The Hartree–Fock weight in quartet BSi, from energy moments

BSi has a bond of 1.91 Å, with z pointing from B to Si. Ĥ is the Coulomb Hamiltonian of 7 electrons (12 more are frozen) in 8 orbitals: 5σ² 6σ² 7σ¹ 2π² of Hartree–Fock (ROHF) in cc-pVTZ, and the 3 virtual combinations closest to the STO-3G space. Its rounded integrals define a finite-basis problem, not the continuum one. Energies are in mEh, with totals counted from E(ROHF) = −313.473 Eh. The spin-averaged Fock levels are 5σ −673 (56% on Si), 6σ −406 (77% on Si), 7σ −156 (90% on B), 2π −144, 3π 228 and 8σ 543 (57% on Si). Percentages are uncertified weights of orbitals on atoms and, below, of vectors in excitations i → a of the ROHF determinant (only the largest are listed).

ψ is the lowest of 352 ⁴A₂ states (in C₂v), with energy E₀. Bound w = |⟨Φ|ψ⟩|², for the ROHF determinant Φ, from its Lanczos coefficients a_k (diagonal) and b_k, which encode its energy moments, and a sharp floor under the second level. Bounds are rounded outwards. Widths are taken from the printed bounds; other table entries, intermediate steps and diagnostics use unrounded values.

As exceptions, (V/D)², the share of the variance and the share of the slack come from the printed numbers.

The second ⁴A₂ level (70% 6σ → 7σ), rounded down, is β = 87. A verified Cholesky factorization of Ĥ − β plus a rank-one term proves that only ψ lies below it (this step needs the whole matrix, and is not timed below). So w is Φ's whole weight below 87. These are the heaviest excitations in ψ, each with the norm V and mean energy D of its part of ĤΦ, and the first-order weight (V/D)² (all uncertified):
excitation | coupling V | energy D | (V/D)² | weight in ψ
6σ 2π → 7σ 3π | 54 | 554 | 0.0095 | 0.013
5σ 6σ → 2π 3π | 72 | 753 | 0.0091 | 0.0094
2π² → 3π² | 66 | 484 | 0.019 | 0.0078
6σ → 7σ | 0 | – | 0 | 0.0073
6σ² → 3π² | 63 | 828 | 0.0058 | 0.0057

Their V² make up 33% of the variance, b₁² = 223.79². With a₁ = 0, Cantelli's inequality gives w ≥ 87²/(87² + 223.79²) ≈ 0.131. Next, a₂ = 1071.68, so the Ritz values are 535.84 ∓ √(535.84² + 223.79²) = −44.85 and 1116.53. As E₀ is below the first, averaging (Ĥ − 1116.53)² in Φ gives w ≤ (223.79² + 1116.53²)/1161.38² ≈ 0.962 (Gauss). For the other side, the pivots of the Lanczos matrix minus β start from d₁ = −87, with d₂ = 1071.68 − 87 + 223.79²/87 = 1560.3. Closing the chain with a* = β + b₂²/d₂ = 87 + 447.92²/1560.3 = 215.6 makes β an eigenvalue, with the levels −95.8, 87 and 1296 (Gauss–Radau) and the lowest eigenvector (1, −0.4279, 0.6156). No spectrum with these moments has less weight below β (Chebyshev–Markov–Stieltjes), so w ≥ 1/(1 + 0.4279² + 0.6156²) ≈ 0.640.

Repeating this for 10 steps (0.5 ms to find a_k and b_k), the lowest levels also enclose E₀ (Lehmann, Ritz). The last column uses the uncertified w = 0.92708:
k | a_k | b_k | d_k | a* | E₀ ≥ | E₀ ≤ | w ≥ | w ≤ | width/(1 − w)
1 | 0 | 224 | −87 | −489 | −575.7 | 0 | 0.131 | 1 | 12
2 | 1072 | 448 | 1560 | 216 | −95.8 | −44.8 | 0.640 | 0.962 | 4.4
3 | 1376 | 590 | 1161 | 387 | −60.6 | −50.9 | 0.857 | 0.947 | 1.2
4 | 1488 | 739 | 1101 | 584 | −55.1 | −52.3 | 0.909 | 0.941 | 0.44
5 | 1494 | 849 | 911 | 878 | −54.0 | −52.8 | 0.922 | 0.938 | 0.22
6 | 1524 | 830 | 646 | 1154 | −53.75 | −53.18 | 0.9251 | 0.9339 | 0.12
7 | 1824 | 847 | 670 | 1157 | −53.67 | −53.41 | 0.9262 | 0.9309 | 0.064
8 | 1698 | 694 | 541 | 977 | −53.638 | −53.546 | 0.9267 | 0.9288 | 0.029
9 | 1540 | 704 | 563 | 968 | −53.627 | −53.593 | 0.92694 | 0.92777 | 0.011
10 | 1596 | 807 | 628 | 1125 | −53.623 | −53.609 | 0.92702 | 0.92739 | 0.0051

At k = 3, 78% of the slack is in the lower bound, whose spectrum puts 0.099 at 87. The true second level has 0.014, and the heaviest excited levels have 0.014 at 88 (70% 6σ → 7σ), 0.0050 at 464 (16% 2π² → 3π²) and 0.0077 at 609 (26% 6σ → 8σ), uncertified. Lowering β to 17 or −25 would leave w ≥ 0.687 or 0.265. Knowing E₀ = −53.62 would give Eckart's w ≥ 87/140.62 ≈ 0.618, and Gordon's w ≤ 1/(1 + (53.62/223.79)²) ≈ 0.946, and then [0.888, 0.937] at k = 2, [0.920, 0.933] at k = 3 and [0.9253, 0.9299] at k = 4.

Varying B–Si, with new orbitals each time:
B–Si | b₁ | a₂ | b₂ | β | w ≥ (Cantelli) | w at k = 2 | w later | heaviest excitation
1.70 Å | 216 | 1227 | 515 | 108 | 0.200 | [0.698, 0.972] | [0.9424, 0.9457] at k = 7 | 0.92% 6σ 2π → 7σ 3π
1.91 Å | 224 | 1072 | 448 | 87 | 0.131 | [0.640, 0.962] | [0.9262, 0.9309] at k = 7 | 1.3% 6σ 2π → 7σ 3π
2.20 Å | 224 | 878 | 400 | 59 | 0.064 | [0.526, 0.946] | [0.8994, 0.9018] at k = 8 | 1.8% 6σ 2π → 7σ 3π
2.60 Å | 193 | 718 | 317 | 44 | 0.049 | [0.515, 0.941] | [0.8546, 0.8584] at k = 9 | 2.7% 7σ 2π → 3π 8σ
3.10 Å | 174 | 665 | 208 | 40 | 0.049 | [0.660, 0.943] | [0.8985, 0.9031] at k = 8 | 2.0% 7σ 2π → 3π 8σ

So w is lower at 2.60 Å than at any other value shown.